Bazley against Temple for masses 2, 1 and 5 and charges −1, −1 and 6

In the 3D continuum (ħ = 1), three particles with masses 2, 1 and 5 and charges −1, −1 and 6 have
H = p₁²/4 + p₂²/2 + p₃²/10 + 1/r₁₂ − 6/r₁₃ − 6/r₂₃.
E is the bottom of the spectrum at zero total momentum.

Final and intermediate bounds are rounded outwards (lower ones down, upper ones up), with the masses around a fixed centre rounded up. Gaps come from the printed bounds.

1. Bazley's projection. Since p₃² = (p₁ + p₂)² = 0.4p₁² − 2p₂²/3 + (5/3)(0.6p₁ + p₂)², the kinetic energy is at least that of masses 1.73 and 1.16 around a fixed centre. Without 1/r₁₂ the ground state is exp(−10.38r₁₃ − 6.96r₂₃), at −31.14 − 20.88 = −52.02, and the next level is 15.66 higher. That alone gives E ≥ −52.02. The bare ground state has ⟨r₁₂⟩ = 3/20.76 + 3/13.92 − (3·10.38² + 7·10.38·6.96 + 3·6.96²)/(2·17.34³) ≤ 0.2666, so by Cauchy–Schwarz 1/r₁₂ is at least 1/0.2666 times its projector. That lifts this one state and leaves the next level where it is.
E ≥ −52.02 + min(1/0.2666, 15.66) ≥ −48.270. It also shows that H's second level is at least −36.36.

2. Unscreened exponents. For ψ = exp(−8.57r₁₃ − 5r₂₃),
Hψ/ψ = −40.705715 − 0.001/r₁₃ + 1/r₁₂ − 8.57·cos θ, with θ the angle at 3.
1/r₁₃ has mean and standard deviation 8.57, and 1/r₂₃ has 5; cos θ has mean 0 and variance 1/3. These are independent. Particle 2's cloud has the potential 1/r − (5 + 1/r)e^(−10r), and ⟨1/r₁₂²⟩ = ∫k dk/((1 + k²/293.7796)(1 + k²/100))².
⟨1/r₁₂⟩ = 8.57·5·(8.57² + 3·8.57·5 + 5²)/13.57³ ≈ 3.892489
⟨1/r₁₂²⟩ = 2·42.85²·98.4449/48.4449² − 8·42.85⁴·ln(8.57/5)/48.4449³ ≈ 26.21775, so Var(1/r₁₂) ≈ 11.066
⟨1/(r₁₂r₁₃)⟩ = 8.57²·5·18.57/13.57² ≈ 37.03257, so their covariance is about 3.6739
⟨1/(r₁₂r₂₃)⟩ = 5²·8.57·22.14/13.57² ≈ 25.75958, so their covariance is about 6.2971
⟨cos θ/r₁₂⟩ = 42.85²/13.57³ ≈ 0.73479
H's mean is −40.705715 − 0.001·8.57 + 3.892489, between −36.822 and −36.821, so E ≤ −36.821. Its variance, about (0.001·8.57)² + 8.57²/3 + 11.066 − 0.002·3.6739 − 17.14·0.73479, is at most 22.95.
Temple's inequality, mean − variance/(second level − mean), gives E ≥ −36.822 − 22.95/(36.821 − 36.36) ≥ −86.606.

3. Screened exponents. For ψ = exp(−8.4r₁₃ − 4.5r₂₃),
Hψ/ψ = −36.846 − 0.12/r₁₃ − 0.6/r₂₃ + 1/r₁₂ − 7.56·cos θ.
1/r₁₃ has mean and standard deviation 8.4, and 1/r₂₃ has 4.5.
⟨1/r₁₂⟩ = 8.4·4.5·(8.4² + 3·8.4·4.5 + 4.5²)/12.9³ ≈ 3.59583
⟨1/r₁₂²⟩ = 2·37.8²·90.81/50.31² − 8·37.8⁴·ln(8.4/4.5)/50.31³ ≈ 22.4725, so Var(1/r₁₂) ≈ 9.5425
⟨1/(r₁₂r₁₃)⟩ = 8.4²·4.5·17.4/12.9² ≈ 33.2002, so their covariance is about 2.9952
⟨1/(r₁₂r₂₃)⟩ = 4.5²·8.4·21.3/12.9² ≈ 21.7723, so their covariance is about 5.5911
⟨cos θ/r₁₂⟩ = 37.8²/12.9³ ≈ 0.66560
H's mean is −36.846 − 0.12·8.4 − 0.6·4.5 + 3.59583, between −36.959 and −36.958, so E ≤ −36.958. Its variance, about (0.12·8.4)² + (0.6·4.5)² + 7.56²/3 + 9.5425 − 0.24·2.9952 − 1.2·5.5911 − 15.12·0.66560, is at most 19.41.
Temple's inequality gives E ≥ −36.959 − 19.41/(36.958 − 36.36) ≥ −69.418.

Result: −48.270 ≤ E ≤ −36.958. Relative to the trial state's total binding, 36.958, the gaps are 40.8% (no repulsion), 30.6% (Bazley), 134% (Temple, unscreened exponents) and 87.8% (Temple, screened exponents). A large basis gives −37.179 (uncertified), 11.091 above the lower bound and 0.221 below the upper. By Eckart's inequality, the ground state's weight in exp(−8.4r₁₃ − 4.5r₂₃) is at least (36.958 − 36.36)/(48.270 − 36.36) ≥ 0.05.

Second case. Three particles with masses 2, 1 and 5 and charges −3/4, −1 and 6 have
H = p₁²/4 + p₂²/2 + p₃²/10 + 3/(4r₁₂) − 9/(2r₁₃) − 6/r₂₃.

1. Bazley's projection. Since p₃² = (p₁ + p₂)² = p₁²/5 − p₂²/4 + (5/4)(0.8p₁ + p₂)², the kinetic energy is at least that of masses 1.86 and 1.06 around a fixed centre. Without 3/(4r₁₂) the ground state is exp(−8.37r₁₃ − 6.36r₂₃), at −18.8325 − 19.08 = −37.9125, and the next level is 14.124375 higher. That alone gives E ≥ −37.913. The bare ground state has ⟨r₁₂⟩ = 3/16.74 + 3/12.72 − (3·8.37² + 7·8.37·6.36 + 3·6.36²)/(2·14.73³) ≤ 0.3049, so by Cauchy–Schwarz 3/(4r₁₂) is at least (3/4)/0.3049 times its projector.
E ≥ −37.9125 + min((3/4)/0.3049, 14.124375) ≥ −35.453. It also shows that H's second level is at least −23.789.

2. Unscreened exponents. For ψ = exp(−6.43r₁₃ − 5r₂₃),
Hψ/ψ = −29.470715 + 0.001/r₁₃ + 3/(4r₁₂) − 6.43·cos θ, with θ the angle at 3.
1/r₁₃ has mean and standard deviation 6.43, and 1/r₂₃ has 5; cos θ has mean 0 and variance 1/3. These are independent. Particle 2's cloud has the potential 1/r − (5 + 1/r)e^(−10r), and ⟨1/r₁₂²⟩ = ∫k dk/((1 + k²/165.3796)(1 + k²/100))².
⟨1/r₁₂⟩ = 6.43·5·(6.43² + 3·6.43·5 + 5²)/11.43³ ≈ 3.504960
⟨1/r₁₂²⟩ = 2·32.15²·66.3449/16.3449² − 8·32.15⁴·ln(6.43/5)/16.3449³ ≈ 21.03166, so Var(1/r₁₂) ≈ 8.7469
⟨1/(r₁₂r₁₃)⟩ = 6.43²·5·16.43/11.43² ≈ 25.99783, so their covariance is about 3.4609
⟨1/(r₁₂r₂₃)⟩ = 5²·6.43·17.86/11.43² ≈ 21.97556, so their covariance is about 4.4508
⟨cos θ/r₁₂⟩ = 32.15²/11.43³ ≈ 0.69219
H's mean is −29.470715 + 0.001·6.43 + (3/4)·3.504960, between −26.836 and −26.835, so E ≤ −26.835. Its variance, about (0.001·6.43)² + 6.43²/3 + (9/16)·8.7469 + 0.0015·3.4609 − 9.645·0.69219, is at most 12.04.
Temple's inequality, mean − variance/(second level − mean), gives E ≥ −26.836 − 12.04/(26.835 − 23.789) ≥ −30.789.

3. Screened exponents. For ψ = exp(−6.2r₁₃ − 4.7r₂₃),
Hψ/ψ = −26.708 − 0.16/r₁₃ − 0.36/r₂₃ + 3/(4r₁₂) − 5.828·cos θ.
1/r₁₃ has mean and standard deviation 6.2, and 1/r₂₃ has 4.7.
⟨1/r₁₂⟩ = 6.2·4.7·(6.2² + 3·6.2·4.7 + 4.7²)/10.9³ ≈ 3.3290861
⟨1/r₁₂²⟩ = 2·29.14²·60.53/16.35² − 8·29.14⁴·ln(6.2/4.7)/16.35³ ≈ 18.986386, so Var(1/r₁₂) ≈ 7.9036
⟨1/(r₁₂r₁₃)⟩ = 6.2²·4.7·15.6/10.9² ≈ 23.722084, so their covariance is about 3.0818
⟨1/(r₁₂r₂₃)⟩ = 4.7²·6.2·17.1/10.9² ≈ 19.711992, so their covariance is about 4.0653
⟨cos θ/r₁₂⟩ = 29.14²/10.9³ ≈ 0.65569
H's mean is −26.708 − 0.16·6.2 − 0.36·4.7 + (3/4)·3.3290861, between −26.896 and −26.895, so E ≤ −26.895. Its variance, about (0.16·6.2)² + (0.36·4.7)² + 5.828²/3 + (9/16)·7.9036 − 0.24·3.0818 − 0.54·4.0653 − 8.742·0.65569, is at most 10.95.
Temple's inequality gives E ≥ −26.896 − 10.95/(26.895 − 23.789) ≥ −30.422.

4. Retuned exponents, aimed at Temple's bound. For ψ = exp(−6.26r₁₃ − 4.83r₂₃),
Hψ/ψ = −27.713 − 0.118/r₁₃ − 0.204/r₂₃ + 3/(4r₁₂) − 6.04716·cos θ.
1/r₁₃ has mean and standard deviation 6.26, and 1/r₂₃ has 4.83.
⟨1/r₁₂⟩ = 6.26·4.83·(6.26² + 3·6.26·4.83 + 4.83²)/11.09³ ≈ 3.396670
⟨1/r₁₂²⟩ = 2·30.2358²·62.5165/15.8587² − 8·30.2358⁴·ln(6.26/4.83)/15.8587³ ≈ 19.75598, so Var(1/r₁₂) ≈ 8.2186
⟨1/(r₁₂r₁₃)⟩ = 6.26²·4.83·15.92/11.09² ≈ 24.50055, so their covariance is about 3.2374
⟨1/(r₁₂r₂₃)⟩ = 4.83²·6.26·17.35/11.09² ≈ 20.60179, so their covariance is about 4.1959
⟨cos θ/r₁₂⟩ = 30.2358²/11.09³ ≈ 0.67027
H's mean is −27.713 − 0.118·6.26 − 0.204·4.83 + (3/4)·3.396670, between −26.890 and −26.889, so E ≤ −26.889. Its variance, about (0.118·6.26)² + (0.204·4.83)² + 6.04716²/3 + (9/16)·8.2186 − 0.177·3.2374 − 0.306·4.1959 − 9.07074·0.67027, is at most 10.40.
Temple's inequality gives E ≥ −26.890 − 10.40/(26.889 − 23.789) ≥ −30.245.

Result: −30.245 ≤ E ≤ −26.895. Relative to the trial state's total binding, 26.895, the gaps are 41.0% (no repulsion), 31.8% (Bazley), 14.5% (Temple, unscreened exponents), 13.1% (Temple, screened exponents) and 12.5% (Temple, retuned exponents). A large basis gives −27.074 (uncertified). By Eckart's inequality, the ground state's weight in exp(−6.2r₁₃ − 4.7r₂₃) is at least (26.895 − 23.789)/(30.245 − 23.789) ≥ 0.48.

Third case. Three particles with masses 2, 1 and 5 and charges −1, −1 and 10 have
H = p₁²/4 + p₂²/2 + p₃²/10 + 1/r₁₂ − 10/r₁₃ − 10/r₂₃.

1. Bazley's projection. Since p₃² = (p₁ + p₂)² = 3p₁²/8 − 0.6p₂² + 1.6((5/8)p₁ + p₂)², the kinetic energy is at least that of masses 1.74 and 1.14 around a fixed centre. Without 1/r₁₂ the ground state is exp(−17.4r₁₃ − 11.4r₂₃), at −87 − 57 = −144, and the next level is 171/4 higher. That alone gives E ≥ −144. The bare ground state has ⟨r₁₂⟩ = 3/34.8 + 3/22.8 − (3·17.4² + 7·17.4·11.4 + 3·11.4²)/(2·28.8³) ≤ 0.1616, so by Cauchy–Schwarz 1/r₁₂ is at least 1/0.1616 times its projector.
E ≥ −144 + min(1/0.1616, 171/4) = −13919/101 ≥ −137.812. It also shows that H's second level is at least −101.25.

2. Unscreened exponents. For ψ = exp(−14.3r₁₃ − 8.33r₂₃),
Hψ/ψ = −113.20484 + 0.01/r₁₃ − 0.004/r₂₃ + 1/r₁₂ − 23.8238·cos θ, with θ the angle at 3.
1/r₁₃ has mean and standard deviation 14.3, and 1/r₂₃ has 8.33; cos θ has mean 0 and variance 1/3. These are independent. Particle 2's cloud has the potential 1/r − (8.33 + 1/r)e^(−16.66r), and ⟨1/r₁₂²⟩ = ∫k dk/((1 + k²/817.96)(1 + k²/277.5556))².
⟨1/r₁₂⟩ = 14.3·8.33·(14.3² + 3·14.3·8.33 + 8.33²)/22.63³ ≈ 6.48812
⟨1/r₁₂²⟩ = 2·119.119²·273.8789/135.1011² − 8·119.119⁴·ln(14.3/8.33)/135.1011³ ≈ 72.8470, so Var(1/r₁₂) ≈ 30.751
⟨1/(r₁₂r₁₃)⟩ = 14.3²·8.33·30.96/22.63² ≈ 102.979, so their covariance is about 10.199
⟨1/(r₁₂r₂₃)⟩ = 8.33²·14.3·36.93/22.63² ≈ 71.5544, so their covariance is about 17.508
⟨cos θ/r₁₂⟩ = 119.119²/22.63³ ≈ 1.2244
H's mean is −113.20484 + 0.01·14.3 − 0.004·8.33 + 6.48812, between −106.608 and −106.607, so E ≤ −106.607. Its variance, about (0.01·14.3)² + (0.004·8.33)² + 23.8238²/3 + 30.751 + 0.02·10.199 − 0.008·17.508 − 47.6476·1.2244, is at most 161.7.
Temple's inequality, mean − variance/(second level − mean), gives E ≥ −106.608 − 161.7/(106.607 − 101.25) ≥ −136.793.

3. Screened exponents. For ψ = exp(−14r₁₃ − 8r₂₃),
Hψ/ψ = −107 − 0.2/r₁₃ − 0.4/r₂₃ + 1/r₁₂ − 22.4·cos θ.
1/r₁₃ has mean and standard deviation 14, and 1/r₂₃ has 8.
⟨1/r₁₂⟩ = 14·8·(14² + 3·14·8 + 8²)/22³ ≈ 6.26897
⟨1/r₁₂²⟩ = 2·112²·260/132² − 8·112⁴·ln(14/8)/132³ ≈ 68.0736, so Var(1/r₁₂) ≈ 28.774
⟨1/(r₁₂r₁₃)⟩ = 14²·8·30/22² ≈ 97.1901, so their covariance is about 9.4245
⟨1/(r₁₂r₂₃)⟩ = 8²·14·36/22² ≈ 66.6446, so their covariance is about 16.493
⟨cos θ/r₁₂⟩ = 112²/22³ ≈ 1.1781
H's mean is −107 − 0.2·14 − 0.4·8 + 6.26897, between −106.732 and −106.731, so E ≤ −106.731. Its variance, about (0.2·14)² + (0.4·8)² + 22.4²/3 + 28.774 − 0.4·9.4245 − 0.8·16.493 − 44.8·1.1781, is at most 144.4.
Temple's inequality gives E ≥ −106.732 − 144.4/(106.731 − 101.25) ≥ −133.078.

Result: −133.078 ≤ E ≤ −106.731. Relative to the trial state's total binding, 106.731, the gaps are 34.9% (no repulsion), 29.1% (Bazley), 28.2% (Temple, unscreened exponents) and 24.7% (Temple, screened exponents). A large basis gives −107.481 (uncertified). By Eckart's inequality, the ground state's weight in exp(−14r₁₃ − 8r₂₃) is at least (106.731 − 101.25)/(133.078 − 101.25) ≥ 0.17.